Raising a lower bound a few Pauli strings at a time: 8 electrons in 7 orbitals of the molecule O=NC=CO

The molecule C₂H₃NO₂ (SMILES O=NC=CO, with its heavy atoms numbered from the left). Bond lengths in Å: O1–N 1.23; C3–C4 1.35; C3–H6 1.08. We keep 8 electrons in 7 atom-centred combinations of RHF/6-31G orbitals, and freeze the other 30. They are 1 = sp(C3→H6), 2 = s(H6), 3 = sp(N), 4 = p(O1), 5 = p(N), 6 = p(C3), 7 = p(C4).

We keep only the states in which each of the orbital pairs (1, 2), (4, 5) and (6, 7) holds one up and one down electron. Orbital 3 stays full. Each electron is then a qubit, which is 0 in the first orbital of its pair and 1 in the second. Qubits 1, 2 and 3 are the pairs' up electrons, and 4, 5 and 6 their down electrons. Leaving out states can only raise the energy, so a lower bound for these qubits is not one for the whole active space. In Pauli strings, with rounded coefficients in millihartree and without its constant or any very small terms, H is defined as the average of this sum and its image under the exchange of qubits 1 ↔ 4, 2 ↔ 5 and 3 ↔ 6:
−886 X1 − 129 Z1 − 326 X2 − 167 Z2 − 328 X3 − 105 Z3 − 18 Z1Z2 − 10 X1Z3 − 4 Z1X3 + 43 Z1Z3 + 14 X1X4 − 22 X1Z4 + 159 Z1Z4 − 18 Z1Z5 + 2 X1X6 − 7 X1Z6 − 8 Z1X6 + 76 Z1Z6 − 2 X2Z3 + 3 Z2X3 − 43 Z2Z3 + 5 X2X5 + 202 Z2Z5 − 3 X2Z6 + 3 Z2X6 − 44 Z2Z6 + 6 X3X6 + 4 X3Z6 + 143 Z3Z6

E₀ is the lowest eigenvalue of this H. Its energy is linear in the moments, the expectation values of Pauli strings. As H is real, we can take the state to be real, so that strings with an odd number of Y's have moment zero. We also average the state over the exchange, so that a string and its image have the same moment. Minimizing ⟨H⟩ over all values of the moments that meet a chosen set of necessary conditions is a semidefinite program, and gives a lower bound (the moment or sum-of-squares hierarchy, or bootstrap).

The conditions that we impose are:
- Box bounds: every moment is within ±1.
- The square O†O has ⟨O†O⟩ ≥ 0 for every real combination O of the operators in a chosen basis, so that their moment matrix ⟨A†B⟩ is positive semidefinite. The basis can hold 1 and any string on one or two qubits, times i if it has an odd number of Y's. Products follow from X² = Y² = Z² = 1, XY = iZ, YZ = iX and ZX = iY. A moment enters the program when it first appears in H or in a condition, so a larger basis can bring new unknowns. So we test a candidate on the known part of its matrix, leaving out the operators whose products with it are new moments.

This H is small enough to diagonalize, so we do that first. To make a trial state, we take the main kets of the exact lowest state, and optimize and round their amplitudes. This trial state, which we don't normalize, gives an upper bound. Its kets give the qubits in order, with Z = 1 on 0 and Z = −1 on 1.
ψ = 50|111000⟩ + 50|101010⟩ + 50|010101⟩ + 50|000111⟩ + 47|011000⟩ + 47|001010⟩ + 47|001110⟩ + 47|010001⟩ + 47|110001⟩ + 47|000011⟩ + 46|011100⟩ + 46|100011⟩ + 41|110000⟩ + 41|010100⟩ + 41|100010⟩ + 41|000110⟩ + 39|101000⟩ + 39|000101⟩ + 37|010000⟩ + 37|001000⟩ + 37|000010⟩ + 37|000001⟩ + 36|001100⟩ + 36|100001⟩ + 35|100000⟩ + 35|000100⟩ + 34|111100⟩ + 34|101110⟩ + 34|110101⟩ + 34|100111⟩ + 32|000000⟩ + 32|110100⟩ + 32|100110⟩ + 26|100100⟩ + 26|101100⟩ + 26|011001⟩ + 26|100101⟩ + 26|001011⟩ + 25|111001⟩ + 25|011101⟩ + 25|101011⟩ + 25|001111⟩ + 21|111010⟩ + 21|010111⟩ + 19|011010⟩ + 19|011110⟩ + 19|001001⟩ + 19|010011⟩ + 19|110011⟩ + 18|101001⟩ + 18|001101⟩ + 16|110010⟩ + 16|010110⟩ + 16|111101⟩ + 16|101111⟩ + 14|010010⟩ + 14|111110⟩ + 14|110111⟩ + 13|110110⟩ + 11|101101⟩ + 11|011011⟩ + 10|111011⟩ + 10|011111⟩
Its energy is U ≈ −1646.204. By the gap we mean U minus the lower bound, and by a gain or loss a rise or fall of the lower bound. We also use E₀ to judge our progress and decide when to stop.

We start with these operators in the basis:
Basis: 1
The bound is then −2780.

At each step we look for single operators or small groups that would rule out the current minimizer, and shortlist them, mainly by cheap estimates that use ψ. We try each candidate by solving again, and keep the one that raises the bound most per operator. Those that we show or work through are picked afterwards: the winner, and a sample that favours large gains and violations. Choices are made before rounding, and ties or very near ties are broken arbitrarily. Gains, losses and computed bounds follow from the rounded gaps, so a very small gain or loss shows as zero. Moments, matrix entries, weights and other diagnostics are each rounded from unrounded values, so they can disagree in the last digits, or show as zero when small. Numbers are computed in floating point unless they are called proved. Proved bounds are rounded outwards, and the windows between them come from the printed numbers. By the minimizer we mean the optimal moments, taken near their analytic centre if they aren't unique.

The dual solution is a certificate: it writes ⟨H⟩ as the bound plus nonnegative terms, such as weighted squares. A term's slack is its value in ψ, so the slacks add up to the gap and show where the bound, or ψ, falls short. In a tight certificate, an operator's square can therefore have a large weight only if the operator nearly annihilates ψ. A certificate's split into squares isn't unique, so squares that we quote in different places can come from different splits. In tables, O combines the new operators, and perhaps some already in the basis, so that its square has a negative average at the minimizer.

Step 1. The gap is 1134. We try 12 candidates, and show 6.
Terms with most slack, taking at most one from each block: 167(1 − ⟨Z2⟩) has 139; 159(1 + ⟨Z1Z4⟩) has 133.
The off-diagonal moments that lower the minimizer's energy most, relative to ψ, are ⟨X2⟩ = 1 (0.85 in ψ; coefficient −326 in ⟨H⟩, counting every term with this moment).
add | O | ⟨O†O⟩ | in ψ | gain
Z1, Z6 | Z1 + Z6 − 1 | −3.0 | 2.4 | 143
Z2, Z5 | Z2 + Z5 − 1 | −3.0 | 1.5 | 150
Z2, Z2Z5 | Z2 − Z2Z5 − 1 | −3.0 | 1.5 | 150
X3, Z2X3, X3Z5 | X3 − Z2X3 − X3Z5 − 1 | −8.0 | 1.3 | 157
Z5, Z2Z5, Z5X6 | Z5 − Z2Z5 − Z5X6 − 1 | −8.0 | 1.3 | 157
Z1Z4, Z4Z5, Z4Z6 | Z1Z4 − Z4Z5 + Z4Z6 + 1 | −8.0 | 3.5 | 122
We keep Z2 and Z5.

Step 2. The gap is 984. We try 29 candidates, and show 10.
(a) The minimizer has ⟨Z2Z5⟩ = −0.91 (−0.43 in ψ) and ⟨X2⟩ = 1 (0.85 in ψ; coefficient −326 in ⟨H⟩). For O = Z2 − 0.7 iY2 + 0.7 Z5,
⟨O†O⟩ = 1.98 − 1.4⟨X2⟩ + 1.4⟨Z2Z5⟩ = 1.98 − 1.40 − 1.27 = −0.69, against 0.18 in ψ.
Adding iY2 would constrain ⟨X2⟩, whose box-bound term has slack 47. It gains 146.
(b) The minimizer has ⟨Z1Z5⟩ = 1 (0.02 in ψ), ⟨Z1Z2⟩ = 1 (0.03 in ψ), ⟨Z1Z6⟩ = −1 (−0.03 in ψ), ⟨Z2Z3⟩ = 1 and ⟨Z2Z6⟩ = 1. For O = Z1 − Z2 − Z5 + Z6,
⟨O†O⟩ = 4 − 2⟨Z1Z2⟩ − 2⟨Z1Z5⟩ + 2⟨Z1Z6⟩ + 2⟨Z2Z5⟩ − 2⟨Z2Z6⟩ − 2⟨Z2Z3⟩ = 4.00 (diagonal) − 11.82 (cross terms) = −7.82, against 2.8 in ψ.
Adding Z1 and Z6 would constrain ⟨Z1⟩, ⟨Z3⟩, ⟨Z1Z6⟩, ⟨Z2Z6⟩ and 3 more, whose box-bound terms have slack 113 + 88 + 74 + 42 + 77 = 394. They gain 238, and separately they gain 28 and 64.
Gains from other candidates: Z1 → 28; X3 → 7; Z3 → 64; Z3 and Z4 → 238; Z3, Z4 and Z6 → 334; X6 → 7; Z6 → 64; Z5X6 → 4.
We keep iY2. To see why iY2 and Z2 go together, note that iY2|101000⟩ = Z2|111000⟩. These kets have amplitudes 39 and 50 in ψ, so they cancel in iY2 − 0.78 Z2. Its square averages to 0.28 in ψ, against 1.0 for iY2 alone. The new certificate has iY2 in the square of Z2 − 0.84 iY2 + 0.52 Z5 − 0.28, with weight 194, and its cross terms with iY2 supply all of the coefficient −326 of ⟨X2⟩ in ⟨H⟩.

Step 3. The gap is 838. We try 29 candidates, and show 9.
Terms with most slack: 159(1 + ⟨Z1Z4⟩) has 133; 129(1 − ⟨Z1⟩) has 113.
Off the diagonal, the energy is lowered most by ⟨X3⟩ = 1 (0.91 in ψ; coefficient −328 in ⟨H⟩) and ⟨X1X4⟩ = −1 (0.98 in ψ; coefficient 14 in ⟨H⟩).
The minimizer has ⟨Z1Z5⟩ = 1 (0.02 in ψ) and ⟨X2⟩ = 0.84. For O = iY2 + 0.8 X2Z4 − 0.6 Z2,
⟨O†O⟩ = 2 − 1.6⟨Z1Z5⟩ − 1.2⟨X2⟩ = 2.00 − 1.60 − 1.01 = −0.61, against 0.94 in ψ.
Adding X2Z4 would bring in the new moments ⟨Z1X5⟩ and ⟨Z1Z2X5⟩, and constrain ⟨Z1Z5⟩, whose box-bound term has slack 18. It gains 8.
Other candidates:
add | O | ⟨O†O⟩ | in ψ | gain
Z1, Z3, Z6 | Z1 + Z3 + Z6 − 1 | −8.0 | 2.4 | 335
Z1, Z6 | Z1 + Z6 − 0.9 Z2 − 0.9 Z5 | −6.3 | 2.6 | 234
X3 | X3 + 0.8 Z2 + 0.8 Z5 | −1.5 | 2.2 | 7
Z3 | Z3 − 0.8 Z2 − 0.8 Z5 | −1.5 | 1.6 | 65
Z3, Z4, Z6 | Z3 + Z4 + Z6 − 1 | −8.0 | 2.4 | 335
X6 | X6 + 0.8 Z2 + 0.8 Z5 | −1.5 | 2.2 | 7
Z1Z5 | Z1Z5 − 0.7 Z5 − 0.7 | −0.64 | 1.9 | 13
Z3Z5 | Z3Z5 − 0.7 Z5 − 0.7 | −0.64 | 1.9 | 27
We keep Z1 and Z6. The new certificate has Z1 in the square of Z1 + 0.82 Z6 − 0.19 Z2 − 1.4 + …, with weight 46.

Step 4. The gap is 604. We try 29 candidates, and show 8.
(a) The minimizer has ⟨Z1⟩ = 0.89 (0.12 in ψ) and ⟨Z1Z4⟩ = −1 (−0.16 in ψ). For O = Z1 − Z1Z4 − 1,
⟨O†O⟩ = 3 − 4⟨Z1⟩ + 2⟨Z1Z4⟩ = 3.00 − 3.56 − 2.00 = −2.56, against 2.2 in ψ.
Adding Z1Z4 would bring in the new moments ⟨Z1Z2Z4⟩ and ⟨Z1Z3Z4⟩, and constrain ⟨Z1Z4⟩, whose box-bound term has slack 133. It gains 47.
(b) The minimizer has ⟨X1Z4⟩ = 1 (0.15 in ψ; coefficient −22 in ⟨H⟩) and ⟨X1⟩ = 1. For O = iY1 − X1Z4 − 0.9 Z1 + 0.9,
⟨O†O⟩ = 3.62 + 2⟨Z1Z4⟩ − 1.8⟨X1⟩ − 1.8⟨X1Z4⟩ − 1.62⟨Z1⟩ = 3.62 − 2.00 − 1.80 − 1.80 − 1.44 = −3.42, against 1.1 in ψ.
Adding iY1 and X1Z4 would bring in 4 new moments, and constrain ⟨Z1Z4⟩, ⟨X1⟩ and ⟨X1Z4⟩, whose box-bound terms have slack 133 + 24 + 19 = 176. They gain 226, and separately they gain 70 and 11.
Gains from other candidates: X3 → 16; X3 and X6 → 50; Z3 → 101; Z4 → 111; iY1Z3 → 10; iY1Z4 → 20.
We keep iY1 and X1Z4. Note that iY1|011000⟩ = Z1|111000⟩. These kets have amplitudes 47 and 50 in ψ, so they cancel in iY1 − 0.94 Z1. Its square averages to 0.054 in ψ, against 1.0 for iY1 alone. The new certificate has iY1 in the square of iY1 − 0.99 Z1 − 0.18 X1Z4 + 0.15 + …, with weight 449, and its cross terms with iY1 supply all of the coefficient −886 of ⟨X1⟩ in ⟨H⟩.

Step 5. The gap is 378. We try 30 candidates, and show 9.
Terms with most slack: the square of Z6 − 0.19 Z5 + 0.13 Z1 − 0.85 + … with weight 65 has 99; 143(1 + ⟨Z3Z6⟩) has 96; 43(1 + ⟨Z1Z3⟩) has 44.
(a) The minimizer has ⟨Z3⟩ = 0.99 (0.16 in ψ) and ⟨Z3Z6⟩ = −1 (−0.33 in ψ). For O = Z3 + Z6 − 1,
⟨O†O⟩ = 3 + 2⟨Z3Z6⟩ − 4⟨Z3⟩ = 3.00 − 2.00 − 3.96 = −2.96, against 1.7 in ψ.
Adding Z3 would bring in the new moment ⟨X1Z3Z4⟩, and constrain ⟨Z3Z6⟩ and ⟨Z1Z3⟩, whose box-bound terms have slack 96 + 44 = 140. It gains 156.
(b) The minimizer has ⟨X1X4⟩ = −1 (0.98 in ψ; coefficient 14 in ⟨H⟩) and ⟨X1⟩ = 0.99. For O = Z4 + iX1Y4 − X1Z4,
⟨O†O⟩ = 3 + 2⟨X1X4⟩ − 4⟨X1⟩ = 3.00 − 2.00 − 3.96 = −2.96, against 1.1 in ψ.
Adding Z4 and iX1Y4 would bring in the new moments ⟨Y1Y4⟩ and ⟨X1Y2Y4⟩, and constrain ⟨Z1Z3⟩ and ⟨X1X4⟩, whose box-bound terms have slack 44 + 28 = 72. They gain 83, and separately they gain 51 and 10.
Gains from other candidates: X3 → 20; X3 and X6 → 121; X4 → 9; iY1X4 → 32; iZ1Y6 → 8; iY2X5 → 8; iX3Y6 → 6.
We keep Z3.

Step 6. The gap is 222.1. We try 30 candidates, and show 10.
Terms with most slack: the square of Z6 + 0.92 Z3 + 0.14 Z1 − 0.34 + … with weight 77 has 88; 328(1 − ⟨X3⟩) has 29.
(a) The minimizer has ⟨Z1Z3X4⟩ = 0.95 (0.02 in ψ; coefficient 0 in ⟨H⟩) and ⟨X3⟩ = 1. For O = Z6 − 0.7 iY6 − 0.7 X1Z4,
⟨O†O⟩ = 1.98 − 1.4⟨X3⟩ − 1.4⟨Z1Z3X4⟩ = 1.98 − 1.40 − 1.33 = −0.75, against 0.68 in ψ.
Adding iY6 would bring in the new moments ⟨Y1Y6⟩ and ⟨Y2Y6⟩, and constrain ⟨X3⟩, whose box-bound term has slack 29. It gains 116.2.
(b) The minimizer has ⟨Z3Z6⟩ = −0.92 (−0.33 in ψ). For O = Z3 − 0.7 iY3 + 0.7 Z6,
⟨O†O⟩ = 1.98 − 1.4⟨X3⟩ + 1.4⟨Z3Z6⟩ = 1.98 − 1.40 − 1.29 = −0.71, against 0.24 in ψ.
Adding iY3 would bring in the new moments ⟨Y1Y3⟩ and ⟨Y2Y3⟩, and constrain ⟨X3⟩, whose box-bound term has slack 29. It gains 108.3.
Gains from other candidates: X1, X4 and X1X4 → 41.7; X3 → 19.3; X3 and X6 → 37.6; X6 → 22.4; X1X3 → 5.8; iY1X4 → 29.7; iY1X6 → 3.9; X3Z6 → 61.8.
We keep iY6. Note that iY6|010100⟩ = Z6|010101⟩. These kets have amplitudes 41 and 50 in ψ, so they cancel in iY6 − 0.82 Z6. Its square averages to 0.18 in ψ, against 1.0 for iY6 alone. The new certificate has iY6 in the square of Z6 − 0.92 iY6 + 0.39 Z3 − 0.2 + …, with weight 179, and its cross terms with iY6 supply all of the coefficient −328 of ⟨X3⟩ in ⟨H⟩.

Step 7. The gap is 105.9. We try 30 candidates, and show 9.
Terms with most slack: 14(1 + ⟨X1X4⟩) has 28; 6.0(1 + ⟨X3X6⟩) has 12.
(a) The minimizer has ⟨X1X4⟩ = −1 (0.98 in ψ; coefficient 14 in ⟨H⟩) and ⟨X1⟩ = 0.98. For O = iY1 − Z1 + Z1X4,
⟨O†O⟩ = 3 − 4⟨X1⟩ + 2⟨X1X4⟩ = 3.00 − 3.92 − 2.00 = −2.92, against 1.1 in ψ.
Adding Z1X4 would bring in the new moment ⟨Y1Y4⟩, and constrain ⟨X1X4⟩, whose box-bound term has slack 28. It gains 29.5.
(b) The minimizer has ⟨Z2X3⟩ = −1 (0.15 in ψ; coefficient 3 in ⟨H⟩), ⟨Z2X6⟩ = −1 (0.15 in ψ; coefficient 3 in ⟨H⟩), ⟨Z2⟩ = 0.20, ⟨X3⟩ = 0.92 and ⟨Z2Z5⟩ = −0.45. For O = X3 + 0.7 Z2 + 0.7 Z5 − 0.6,
⟨O†O⟩ = 2.34 + 1.4⟨Z2X3⟩ + 1.4⟨Z2X6⟩ − 1.2⟨X3⟩ + 0.98⟨Z2Z5⟩ − 1.68⟨Z2⟩ = 2.34 − 1.40 − 1.40 − 1.10 − 0.44 − 0.34 = −2.34, against 1.0 in ψ.
Adding X3 would bring in the new moment ⟨X1X3Z4⟩, and constrain ⟨X3Z6⟩, ⟨Z1X3⟩, ⟨Z2X3⟩ and ⟨Z2X6⟩, whose box-bound terms have slack 5 + 4 + 3 + 3 = 15. It gains 15.0.
Gains from other candidates: X1 and X4 → 41.8; X6 → 18.3; iY1Z3 → 7.8; iY1X4 → 28.5; X1X6 → 18.1; iY1Z6 → 5.7; Z2X5 → 8.8.
We keep Z1X4. Note that Z1X4|010001⟩ = Z1|010101⟩. These kets have amplitudes 47 and 50 in ψ, so they cancel in Z1X4 − 0.94 Z1. Its square averages to 0.054 in ψ, against 1.0 for Z1X4 alone. The new certificate has Z1X4 in the square of Z1 − 0.53 iY1 − 0.49 Z1X4 + 0.11 Z6 + …, with weight 27, and its cross terms with Z1X4 supply all of the coefficient 14 of ⟨X1X4⟩ in ⟨H⟩.

Step 8. The gap is 76.4. We try 29 candidates, and show 13.
(a) The minimizer has ⟨Z2X3⟩ = −1 (0.15 in ψ; coefficient 3 in ⟨H⟩), ⟨Z2X6⟩ = −1 (0.15 in ψ; coefficient 3 in ⟨H⟩), ⟨Z2⟩ = 0.21, ⟨X3⟩ = 0.91 and ⟨Z2Z5⟩ = −0.45. For O = X6 + 0.7 Z2 + 0.7 Z5 − 0.6,
⟨O†O⟩ = 2.34 + 1.4⟨Z2X6⟩ + 1.4⟨Z2X3⟩ − 1.2⟨X3⟩ + 0.98⟨Z2Z5⟩ − 1.68⟨Z2⟩ = 2.34 − 1.40 − 1.40 − 1.09 − 0.44 − 0.35 = −2.34, against 1.0 in ψ.
Adding X6 would bring in the new moments ⟨X1X3Z4⟩ and ⟨Z1X3X4⟩, and constrain ⟨Z1X6⟩, ⟨X3Z6⟩, ⟨Z2X3⟩ and ⟨Z2X6⟩, whose box-bound terms have slack 7 + 5 + 3 + 3 = 18. It gains 17.8.
(b) For O = X3 + 0.8 Z2 + 0.8 Z5,
⟨O†O⟩ = 2.28 + 1.6⟨Z2X3⟩ + 1.6⟨Z2X6⟩ + 1.28⟨Z2Z5⟩ = 2.28 − 1.60 − 1.60 − 0.58 = −1.50, against 2.2 in ψ.
Adding X3 would bring in the new moments ⟨X1X3Z4⟩ and ⟨Z1X3X4⟩, and constrain ⟨X3Z6⟩, ⟨Z1X3⟩, ⟨Z2X3⟩ and ⟨Z2X6⟩, whose box-bound terms have slack 5 + 4 + 3 + 3 = 15. It gains 14.8.
Gains from other candidates: X3 and X6 → 32.6; X4 → 14.7; X1Z2, X1X3 and X1X6 → 25.8; X1Z3 → 7.9; Z1Z3 → 13.2; X1Z6 → 9.9; Z1Z6 → 17.2; iY2X5 → 7.0; iX3Y6 → 10.0; X3Z6 → 15.9; X4X6 → 12.4.
We keep X6. Note that X6|010100⟩ = |010101⟩. These kets have amplitudes 41 and 50 in ψ, so they cancel in X6 − 0.82. Its square averages to 0.18 in ψ, against 1.0 for X6 alone. The new certificate has X6 in the square of Z6 − 0.87 iY6 + 0.86 iY1 − 0.84 Z1 + 0.66 X6 − 0.83 + …, with weight 7.2, and its cross terms with X6 supply all of the coefficient −8 of ⟨Z1X6⟩ in ⟨H⟩.

Step 9. The gap is 58.6. We try 30 candidates, and show 9.
Terms with most slack: 6.0(1 + ⟨X3X6⟩) has 12; 5.0(1 + ⟨X2X5⟩) has 10.
Off the diagonal, the energy is lowered most by ⟨X3X6⟩ = −1 (0.95 in ψ; coefficient 6 in ⟨H⟩), ⟨X2X5⟩ = −1 (0.94 in ψ; coefficient 5 in ⟨H⟩), ⟨X1Z3⟩ = 1 (0.16 in ψ; coefficient −10 in ⟨H⟩) and ⟨X1Z6⟩ = 1 (0.16 in ψ; coefficient −7 in ⟨H⟩).
add | O | ⟨O†O⟩ | in ψ | gain
X1 | X1 + X6 − 1 | −2.8 | 1.0 | 17.3
X3 | X3 + X6 − 1 | −2.6 | 1.3 | 14.8
X4 | X4 − 0.8 Z3 − 0.8 Z6 | −1.4 | 1.3 | 14.8
Z1Z3 | iY1 − 0.7 Z1 − 0.7 Z1Z3 | −0.64 | 0.56 | 13.2
X1X6 | X6 − X1X6 − 1 | −2.8 | 1.0 | 12.3
iY1X6 | iY1 − Z1 − iY1X6 | −2.8 | 1.0 | 3.8
iY2X5 | Z2 + iY2X5 − 0.9 iY2 | −2.2 | 1.6 | 7.2
Z2X5 | iY2 + Z2X5 − 0.9 Z2 | −2.2 | 1.6 | 8.8
iX3Y6 | iY6 − Z6 − iX3Y6 | −2.6 | 1.3 | 10.1
We keep X1.

Step 10. The gap is 41.3. We try 30 candidates, and show 6.
Terms with most slack: 6.0(1 + ⟨X3X6⟩) has 12; 5.0(1 + ⟨X2X5⟩) has 10; the square of Z2 − 0.85 iY2 + 0.52 Z5 − 0.39 + … with weight 164 has 6.
(a) The minimizer has ⟨X3X6⟩ = −1 (0.95 in ψ; coefficient 6 in ⟨H⟩) and ⟨X3⟩ = 0.90. For O = X3 + X6 − 1,
⟨O†O⟩ = 3 + 2⟨X3X6⟩ − 4⟨X3⟩ = 3.00 − 2.00 − 3.60 = −2.60, against 1.3 in ψ.
Adding X3 would bring in the new moment ⟨X1X3⟩, and constrain ⟨X3X6⟩ and ⟨Z1X3⟩, whose box-bound terms have slack 11.7 + 3.6 = 15.3. It gains 14.9.
(b) The minimizer has ⟨X2X5⟩ = −1 (0.94 in ψ; coefficient 5 in ⟨H⟩), ⟨X2Z6⟩ = 1 (0.14 in ψ; coefficient −3 in ⟨H⟩), ⟨X2Z3⟩ = 1 (0.14 in ψ; coefficient −2 in ⟨H⟩) and ⟨Z3Z6⟩ = −0.36. For O = X2 + X5 − 0.9 Z3 − 0.9 Z6,
⟨O†O⟩ = 3.62 + 2⟨X2X5⟩ − 3.6⟨X2Z3⟩ − 3.6⟨X2Z6⟩ + 1.62⟨Z3Z6⟩ = 3.62 − 2.00 − 3.60 − 3.60 − 0.58 = −6.16, against 3.9 in ψ.
Adding X2 and X5 would bring in 9 new moments, and constrain ⟨X2X5⟩, ⟨X2Z6⟩ and ⟨X2Z3⟩, whose box-bound terms have slack 9.7 + 2.6 + 1.7 = 14.0. They gain 12.0, and separately they gain 3.9 and 3.1.
Gains from other candidates: X4 → 1.5; Z1X3 → 3.5; Z2X5 → 8.8; X2X6 → 2.1.
We keep X3. The new certificate has X3 in the square of Z6 − 0.84 iY6 + 0.56 X3 + 0.43 X6 − 1.12 + …, with weight 12, and its cross terms with X3 supply all of the coefficient 6 of ⟨X3X6⟩ in ⟨H⟩.

Steps 11 to 16, showing only what we keep:
step | gap | add | O | ⟨O†O⟩ | in ψ | gain
11 | 26.44 | Z2X5 | iY2 + Z2X5 − 0.9 Z2 | −2.2 | 1.6 | 8.81
12 | 17.63 | X2 | X2 − 0.8 Z3 − 0.8 Z6 | −1.4 | 1.4 | 4.74
13 | 12.89 | Z2Z5 | Z2 − 0.7 Z2Z5 + 0.6 X2 + 0.6 Z5 − 0.6 Z2X5 − 0.9 | −0.35 | 0.016 | 4.85
14 | 8.04 | Z3Z6 | X3 + X6 − 0.7 Z3Z6 − 1.9 | −0.44 | 0.21 | 2.93
15 | 5.11 | iX1Y4 | iY1 − Z1 + iX1Y4 − X1Z4 | −0.64 | 0.15 | 1.86
16 | 3.25 | iZ2Y5 | Z2Z5 − 0.7 iZ2Y5 − 0.7 Z3Z6 | −0.50 | 0.57 | 0.43

With 19 operators added, the bound is −1649.024 and the gap is 2.820. We stop here, because little is left to gain in this way.

Putting every allowed operator into the basis would leave a gap of 2.113.

To see which of the first 15 choices still matter, we take each out of the final basis in turn:
operators | gain when added | loss if removed now
Z2, Z5 | 150 | 205.0
iY2 | 146 | 10.96
Z1, Z6 | 234 | 210.4
iY1, X1Z4 | 226 | 197.5
Z3 | 156 | 64.9
iY6 | 116.2 | 4.06
Z1X4 | 29.5 | 29.4
X6 | 17.8 | 22.72
X1 | 17.3 | 18.57
X3 | 14.9 | 15.37
Z2X5 | 8.81 | 9.75
X2 | 4.74 | 4.33
Z2Z5 | 4.85 | 3.78
Z3Z6 | 2.93 | 3.19
iX1Y4 | 1.86 | 1.87

The sum-of-squares certificate for the conditions that we chose, rounded to rational numbers and verified in exact arithmetic, proves E₀ ≥ −1649.025. These are some of its main squares:
weight | operator | slack
235 | X1Z4 − 0.89 iX1Y4 + 0.48 Z1 − 0.34 iY1 + … | 0.73
175 | Z2 − 0.8 iY2 + 0.51 Z5 − 0.32 + … | 0.63
165 | Z6 − 0.92 iY6 + 0.38 Z3 + 0.19 Z1 + … | 0.82
152 | iY1 − 0.91 Z1 − 0.16 iX1Y4 + 0.22 + … | 0.33
18 | Z1X4 − 0.91 Z1 + 0.76 X1 − 0.79 + … | 0.16
11 | Z2Z5 − 0.63 iZ2Y5 − 0.45 X2 + 0.85 + … | 0.06

With the trial state, we have proved −1649.025 ≤ E₀ ≤ −1646.204, a window of 2.821. Our earlier diagonalization gave E₀ ≈ −1648.318, so the lower bound is off by 0.707 and the upper by 2.114.